Cutting a C₁₁H₁₁ radical with one hexagon into fragments: lower bounds in the extended Hubbard model

The molecule is C₁₁H₁₁, with the SMILES [CH2]C=C(C=C)c1ccccc1. Its 11 carbons, numbered in that order, have one π orbital each, and the 11 bonds are 1–2–3–4–5, 6–7–8–9–10–11, 3–6 and 6–11. The Hamiltonian is H = −t Σ hᵢⱼ + U Σ nᵢ↑nᵢ↓ + V Σ (nᵢ − 1)(nⱼ − 1), where hᵢⱼ = Σσ (c†ᵢσ cⱼσ + h.c.) hops along a bond. Here t = 1, U = 4 and V = 1.5 on the bonds, so energies are in units of t.

We bound E₀, the lowest energy of this finite lattice model with 11 π electrons, using interacting pieces of at most six atoms.

Bounds are rounded outwards (lower ones down, upper ones up). Gaps and percentages come from the printed numbers.

From above, the best determinant found gives −7.179 and a Lanczos vector of spin 1/2 over 213,444 determinants gives E₀ ≤ −8.303, with a hopping energy of −12.4. For a lower bound, put xᵢ = nᵢ − 1 and qᵢ = xᵢ²/2. Since Σxᵢ = 0, the on-site terms equal 4Σqᵢ. If H is cut into pieces, E₀ is at least the sum of their lowest eigenvalues, each taken over all electron numbers N and spins S (Anderson's bound).

Start with the bonds. Each term is shared equally among those of the 11 pieces that contain it. Like pieces share a row.

piece | how many | N, S | energy ≥
−h₁₂ + 4q₁ + 2q₂ + (3/2)x₁x₂ | 2 | 2, 0 | −1.387
−h₂₃ + 2q₂ + (4/3)q₃ + (3/2)x₂x₃ | 4 | 2, 0 | −1.919
−h₃₆ + (4/3)(q₃ + q₆) + (3/2)x₃x₆ | 1 | 2, 0 | −2.086
−h₇₈ + 2(q₇ + q₈) + (3/2)x₇x₈ | 4 | 2, 0 | −1.766

So E₀ ≥ −2×1.387 − 4×1.919 − 2.086 − 4×1.766 = −19.600. The pieces' ground states disagree: ⟨q₂⟩ is 0.162 in {1, 2} but 0.240 in {2, 3} (the symmetry-averaged trial state has 0.150). Moving a little of a term to the piece where it contributes the higher energy raises the sum.

The next table tunes the shares, then adds a free-electron piece that spans the whole graph (its minimum is −Σ|one-electron levels|), and then lets overlapping pieces trade terms Sᵢ·Sⱼ, xᵢxⱼ and longer hops that cancel in the sum. A piece that lies inside a larger one is dropped. A linking piece is a bond that those rings miss, with its neighbours if that makes at most six.

pieces | how many | atoms in each | equal | tuned | free piece | trades | gap/hopping energy | seconds
bonds | 11 | 2 | −19.60 | −19.43 | −13.04 | −13.04 | 38% | 1.3
stars (an atom and its neighbours) | 9 | 3–4 | −11.20 | −9.64 | −9.64 | −9.57 | 10% | 1.6
connected triples | 13 | 3 | −12.29 | −10.51 | −10.18 | −10.09 | 14% | 2.7
hexagons with linking pieces | 4 | 5–6 | −10.47 | −8.95 | −8.95 | −8.84 | 4.3% | 9.6
connected sets of four | 18 | 4 | −12.52 | −9.47 | −9.47 | −9.18 | 7.1% | 4.5
bonds with all their neighbours | 9 | 4–6 | −11.54 | −9.28 | −9.28 | −8.96 | 5.3% | 13

For the hexagons with linking pieces, the three steps remove 70%, 0% and 5% of the equal shares' gap.

Here is a whole certificate on the hexagons with linking pieces, with the shares from the column “trades” rounded. Copies are images under the symmetries of H. A piece's slack is its mean in the symmetry-averaged trial state less its bound.

piece | copies | N, S | energy ≥ | slack
−0.99h₁₂ + 0.01h₁₄ − 0.07h₁₆ − 0.77h₂₃ − 0.14h₃₄ − 0.15h₃₆ + 4q₁ + 3.78q₂ + 1.42q₃ + 0.15q₄ + 0.12q₆ + 1.5x₁x₂ + 0.99x₂x₃ − 0.03x₂x₄ − 0.16x₂x₆ + 0.23x₃x₄ + 0.27x₃x₆ − 0.04x₄x₆ + 0.12S₂·S₃ − 0.02S₂·S₄ − 0.06S₂·S₆ − 0.16S₃·S₄ − 0.12S₃·S₆ + 0.02S₄·S₆ | 2 | 4, 0 or 6, 0 | −1.600 | 0.083
−0.1(h₂₃ + h₃₄) − 0.05(h₂₇ + h₂,₁₁ + h₄₇ + h₄,₁₁) − 0.6h₃₆ − 0.43(h₆₇ + h₆,₁₁) + 0.07(q₂ + q₄) + 1.16q₃ + 3.46q₆ + 0.29(q₇ + q₁₁) + 0.28(x₂x₃ + x₃x₄) + 0.06x₂x₄ + 0.2(x₂x₆ + x₄x₆) + 0.96x₃x₆ + 0.95(x₆x₇ + x₆x₁₁) + 0.22x₇x₁₁ + 0.04(S₂·S₃ + S₂·S₄ + S₂·S₆ + S₃·S₄ + S₄·S₆) + 0.24S₃·S₆ + 0.44(S₆·S₇ + S₆·S₁₁) + 0.35S₇·S₁₁ | 1 | 6, 0 | −1.441 | 0.177
−0.32(h₆₇ + h₆,₁₁) − 0.09h₆₉ − 0.95(h₇₈ + h₁₀,₁₁) + 0.05(h₇,₁₀ + h₈,₁₁) − 0.97(h₈₉ + h₉,₁₀) + 0.3q₆ + 3.71(q₇ + q₁₁) + 4(q₈ + q₉ + q₁₀) + 0.55(x₆x₇ + x₆x₁₁) + 1.5(x₇x₈ + x₈x₉ + x₉x₁₀ + x₁₀x₁₁) − 0.22x₇x₁₁ − 0.44(S₆·S₇ + S₆·S₁₁) − 0.35S₇·S₁₁ | 1 | 6, 0 | −3.216 | 0.079
−0.01(h₁₂ + h₁₄ + h₂₅ + h₄₅) + 0.07(h₁₆ + h₅₆) + 0.01(h₂₃ + h₃₄) + 0.05(h₂₇ + h₂,₁₁ + h₄₇ + h₄,₁₁) − 0.1h₃₆ − 0.25(h₆₇ + h₆,₁₁) + 0.09h₆₉ − 0.05(h₇₈ + h₇,₁₀ + h₈,₁₁ + h₁₀,₁₁) − 0.03(h₈₉ + h₉,₁₀) | 1 | free | −0.982 | 0.114

So E₀ ≥ −2×1.600 − 1.441 − 3.216 − 0.982 = −8.839. The slacks of all copies add up to 0.536, which is this certificate's gap, and 33% of that lies in the piece on {2, 3, 4, 6, 7, 11}. At best, −8.839 ≤ E₀ ≤ −8.303.